Bose–Bose mixture on the square lattice at filling 1/2 + 1/2

Each site of the infinite square lattice holds any number of bosons a and b, with n = n_a + n_b. A site has 4 neighbours.
H = −Σ_⟨ij⟩ K_ij + Σ u_i, with K_ij = a_i†a_j + b_i†b_j + h.c. and u = 4n_a(n_a − 1) + 4n_b(n_b − 1) + 16n_a n_b.
Bound e, the lowest energy per site at mean density ⟨n_a⟩ = 1/2 and ⟨n_b⟩ = 1/2.

Bounds and percentage ranges are rounded outwards (lower ends down, upper ends up). Gaps and other percentages come from the printed numbers.

Anderson's bound writes H as a sum of overlapping cluster Hamiltonians h, each at least its lowest level. Single bonds need no chemical potential here. Each h conserves N = Σ n, so small N can be diagonalized (levels at or near the minimum are rounded down, to certified floors). For the tail of large N, h is bounded by a sum of one-site floors, since ±K_ij ≤ n_i + n_j, and minimizing over the composition gives u ≥ 4n² − 4n.
A bond has h = −K₁₂ + ¼(u₁ + u₂). On |a, b⟩, |ab, 0⟩ (symmetrized) it is [0, −2; −2, 4]. For N = 0…2 the lowest levels, with their (N_a, N_b), are 0, −1 (1, 0), −1.2361 (2, 0). For whole n the floor is n² − 2n ≥ n − 2 on each end, so h ≥ N − 4, which is at least −1 from N = 3 on. So e ≥ 2 × (−1.2361) ≥ −2.473.

For the star of bonds around a site, let h be 0.6u − 1.01n at the centre, plus the mean of 0.4u + 0.11n − 2K over its 4 neighbours. For N = 0…9 the lowest levels, with their (N_a, N_b), are 0, −1.618 (1, 0), −2.209 (2, 0), −2.574 (3, 0), −2.7577 (4, 0), −2.7576 (5, 0), −2.548 (6, 0), −2.136 (7, 0), −1.532 (8, 0), −0.738 (9, 0). For whole n the floor is 2.4n² − 5.41n ≥ n − 4.01 on the centre and 0.4n² − 0.8725n ≥ n − 2.145 on each of 4 tips, so h ≥ N − 12.59, which is at least −2.59 from N = 10 on. The stars add up to H with u replaced by u − 0.9n, so e ≥ 0.9 − 2.7577 ≥ −1.858.

Trial states bound e from above. The best Gutzwiller product of one-site states that was found without phase separation has probabilities P(0), P(1), … ≈ 0.164, 0.678, 0.152, 0.006, <0.001, … with |⟨a⟩| = 0.58 and |⟨b⟩| = 0.58. From its unrounded amplitudes, on-site energy 1.6332 and hopping −2.6478 give e ≤ −1.014. Products of clusters of 2 sites, holding 1/4 of the bonds, give −1.057. Those of 3 sites, holding 1/3 of the bonds, give −1.073. Separating the species, each at density 1, in a cluster product, gives 1/2 × (−1.561) + 1/2 × (−1.561), or e ≤ −1.561.

In the table, a cluster's bonds first have equal weights within a class, each with its share of its ends. Then each u, n_a, n_b and bond gets its own weight. The chemical potential is optimized for every entry. Sectors up to the listed N are certified one by one, on symmetric states, which hold the lowest level by Perron–Frobenius. Gaps from the reweighted bounds to −1.561 are relative to T = 3.19, the size of the hopping energy in the phase-separated state.
clusters | sites | N ≤ | states in the largest sector | e ≥ (equal) | e ≥ (reweighted) | gap | seconds
bonds | 2 | 18 | 50 | −2.473 | −2.473 | 29% | 0.4
pairs of adjacent bonds | 3 | 6 | 52 | −2.144 | −2.117 | 17% | 0.1
4-rings | 4 | 8 | 177 | −1.989 | −1.989 | 13% | 0.2
stars | 5 | 9 | 581 | −1.872 | −1.858 | 9.3% | 0.9

Once averaged over the lattice's symmetries, a state has the same ⟨n⟩, ⟨u⟩ and ⟨K⟩ throughout each class, and reweighting exploits that. The optimum of the equally weighted stars has these uncertified averages:
part | averages | its best share of the class's u or K
α: 1 site of degree 4 | ⟨n⟩ = 1.00, ⟨u⟩ = 1.57 | 0.60
β: 4 sites of degree 1 | ⟨n⟩ = 1.00, ⟨u⟩ = 1.29 | 0.40
4 bonds α–β | ⟨K⟩ = 1.65 | 1.00
After reweighting, ⟨u⟩ = 1.46 on sites and ⟨K⟩ = 1.66 on bonds. Leaving the weights of n or of u unoptimized gives −1.866 or −1.872. With all weights free, also making equivalent sites agree on every P(n) up to n = 4 adds nothing visible. At the reweighted optimum (−1.858) the 5-site cluster has N = 5. Thus −1.858 ≤ e ≤ −1.561, and the Gutzwiller bound is too high by 17% to 27% of T.

With the hopping scaled by s, using reweighted stars:
s | e ≥ | Gutzwiller e ≤
1/4 | −0.085 | 0.000
1/2 | −0.438 | −0.029
3/4 | −1.073 | −0.415
5/4 | −2.714 | −1.719
3/2 | −3.609 | −2.487
2 | −5.462 | −4.140
As e is concave in s, the true hopping energy at s = 1 is at least (−5.462 + 1.561)/1 = −3.901 and at most (−1.561 + 0.438)/0.5 = −2.246.